From density inequalities to an energy bound: Md²⁶⁺

The mendelevium ion Md²⁶⁺ has 75 electrons and a fixed nucleus, with H = Σᵢ(−½∇ᵢ² − 101/rᵢ) + W (continuum, nonrelativistic, atomic units), where W sums 1/rᵢⱼ over 2775 pairs. A state with density ρ has kinetic energy T ≥ K∫ρ^(5/3) with K = 2.235 (Lieb–Thirring, with Frank, Hundertmark, Jex and Nam's constant), and ⟨W⟩ ≥ D(ρ) − C∫ρ^(4/3) with C = 1.68 (Lieb–Oxford), where D is the Hartree energy. Use them to bound Md²⁶⁺'s lowest energy E.

Bounds are rounded outwards (lower ones down, upper ones up). Gaps and percentages come from the printed numbers.

The Hartree–Fock determinant [Xe] 4f¹⁴ 5d⁷ ⁴F gives E ≤ −31774. It has T = 31775 against K∫ρ^(5/3) = 23668, and a repulsion 477 below its Hartree energy against the allowance C∫ρ^(4/3) = 1044 (ρ spherically averaged). So Lieb–Thirring gives away 8107, or 26% of T, and Lieb–Oxford 567.

Without W, Lieb–Thirring gives E ≥ −1.471 × 101² × 75^(1/3) ≥ −63282, where the exact shells give −101²(2/2 + 8/8 + 18/18 + 32/32 + 15/50) ≥ −43865. To keep W, use D(ρ) ≥ ∫Vρ − D(σ), which drops D(ρ − σ) ≥ 0. Here σ is a sum of Gaussians of charges q and radii a, with the potential V = Σq erf(r/a)/r. Then E ≥ 75μ − D(σ) + ∫min[Kρ^(5/3) − Cρ^(4/3) − (101/r − V + μ)ρ], minimized over ρ at each point. With (q, a) = (1.3, 0.0065), (7.7, 0.031), (24.2, 0.099), (41.5, 0.28) and μ = −36, E ≥ −47997. That is still 4132 below the bare shells.

Instead, apply Lieb–Thirring only to a share ε of T, just to tame the concave term, and keep the rest exact. As f(ρ) = εKρ^(5/3) − Cρ^(4/3) ≥ −C²ρ/(4εK), that costs about εT + 75C²/(4εK) = 31775ε + 23.7/ε, which suggests ε ≈ 0.027. The full bound is best at ε = 0.027, which leaves 75 electrons in h = −0.4865∇² − 101/r + V − C²/(0.108K), a shift of about 11.7. Then (q, a) = (1.2, 0.0084), (5, 0.033), (13.7, 0.085), (32, 0.22), (23.1, 0.49) gives D(σ) ≤ 10512.54 (the unrounded sum of self-energies near 68.4, 302, 881, 1857, 434 and cross terms near 199, 217, 197, 63.8, 848, 812, 265, 2097, 718, 1553) and, per electron, the lower bounds 1s² −4606.56, 2s² −838.26, 2p⁶ −813.52, 3s² −242.33, 3p⁶ −230.22, 3d¹⁰ −207.67, 4s² −88.76, 4p⁶ −83.06, 4d¹⁰ −72.42, 4f¹⁴ −57.68, 5s² −45.12, 5p⁶ −42.68, 5d⁷ −38.29, so E ≥ −22535.39 − 10512.54 ≥ −33048.

A better line under f is a tangent to its convex envelope g, taken at the local value of σ: f(ρ) ≥ g(σ) + g′(σ)(ρ − σ). For ε = 0.038, g = f above ρ = (C/(2εK))³ = 968, where the determinant has about 20 electrons. Now h = −0.481∇² − 101/r + V + g′(σ), with (q, a) = (0.16, 0.0044), (1.2, 0.01), (5, 0.034), (13.7, 0.086), (32.7, 0.22), (22.4, 0.5). The tables give its terms at a few radii (adding V's parts as rounded), and then its filled levels beside the unscreened ones.

r | σ | V | g′(σ)
0.01 | 107000 | 16 + 101 + 161 + 179 + 168 + 51 = 676 | 213
0.02 | 24400 | 8 + 60 + 149 + 177 + 167 + 51 = 612 | 54.1
0.05 | 5940 | 3 + 24 + 96 + 161 + 165 + 50 = 499 | 5.86
0.1 | 1480 | 2 + 12 + 50 + 123 + 157 + 50 = 394 | −7.14
0.2 | 286 | 0.8 + 6.0 + 25.0 + 68.4 + 131.0 + 48.0 = 279.2 | −8.31
0.5 | 15 | 0.3 + 2.4 + 10.0 + 27.4 + 65.3 + 37.8 = 143.2 | −8.31
1 | 0.589 | 0.2 + 1.2 + 5.0 + 13.7 + 32.7 + 22.3 = 75.1 | −8.31

subshell | electrons | −101²/(1.924n²) | determinant's orbital energy | level ≥
1s | 2 | −5302 | −4534 | −4460.45
2s | 2 | −1325 | −829 | −819.50
2p | 6 | −1325 | −805 | −797.80
3s | 2 | −589 | −237 | −236.59
3p | 6 | −589 | −225 | −225.63
3d | 10 | −589 | −202 | −204.98
4s | 2 | −331 | −81.9 | −84.95
4p | 6 | −331 | −76.0 | −79.58
4d | 10 | −331 | −65.1 | −69.38
4f | 14 | −331 | −49.9 | −54.93
5s | 2 | −212 | −35.8 | −41.68
5p | 6 | −212 | −33.1 | −39.34
5d | 7 | −212 | −28.4 | −35.06

With D(σ) ≤ 10592.31 (the unrounded sum of self-energies near 2.32, 57.4, 293, 871, 1939, 400 and cross terms near 19.8, 26.3, 28.7, 26.8, 8.09, 191, 214, 201, 60.6, 836, 829, 252, 2140, 683, 1513) and ∫[σg′(σ) − g(σ)] ≤ 327.43, E ≥ −21898.48 − 10592.31 − 327.43 ≥ −32819. Other shares, with σ refitted, give:

ε | constant shift: E ≥ | tangent: E ≥ | gain
0.009 | −34218 | −34212 | 6
0.02 | −33125 | −33041 | 84
0.08 | −34320 | −33054 | 1266
0.2 | −39246 | −34118 | 5128

Evaluating each step in the determinant splits the gap (uncertified):

step | constant, ε = 0.027 | tangent, ε = 0.038
Lieb–Oxford | 567 | 567
Lieb–Thirring on εT | 219 | 308
replacing f by a line | 472 | 158
D(ρ − σ) | 1 | 2
the rest (orbital relaxation, mesh and rounding) | 15 | 10

The pointwise, constant and tangent bounds miss the determinant by 51%, 4.0% and 3.3% of its energy. In the last, Lieb–Oxford causes 54% of the gap. The bound −32819 closes 91% of the bare shells' gap. Onsager's smearing, which needs no share of T, gives the best bound, E ≥ −32234. The pointwise, constant and tangent bounds took 0.3, 0.7 and 5 seconds, but the constant one started from the σ of Onsager's bound, which took 5.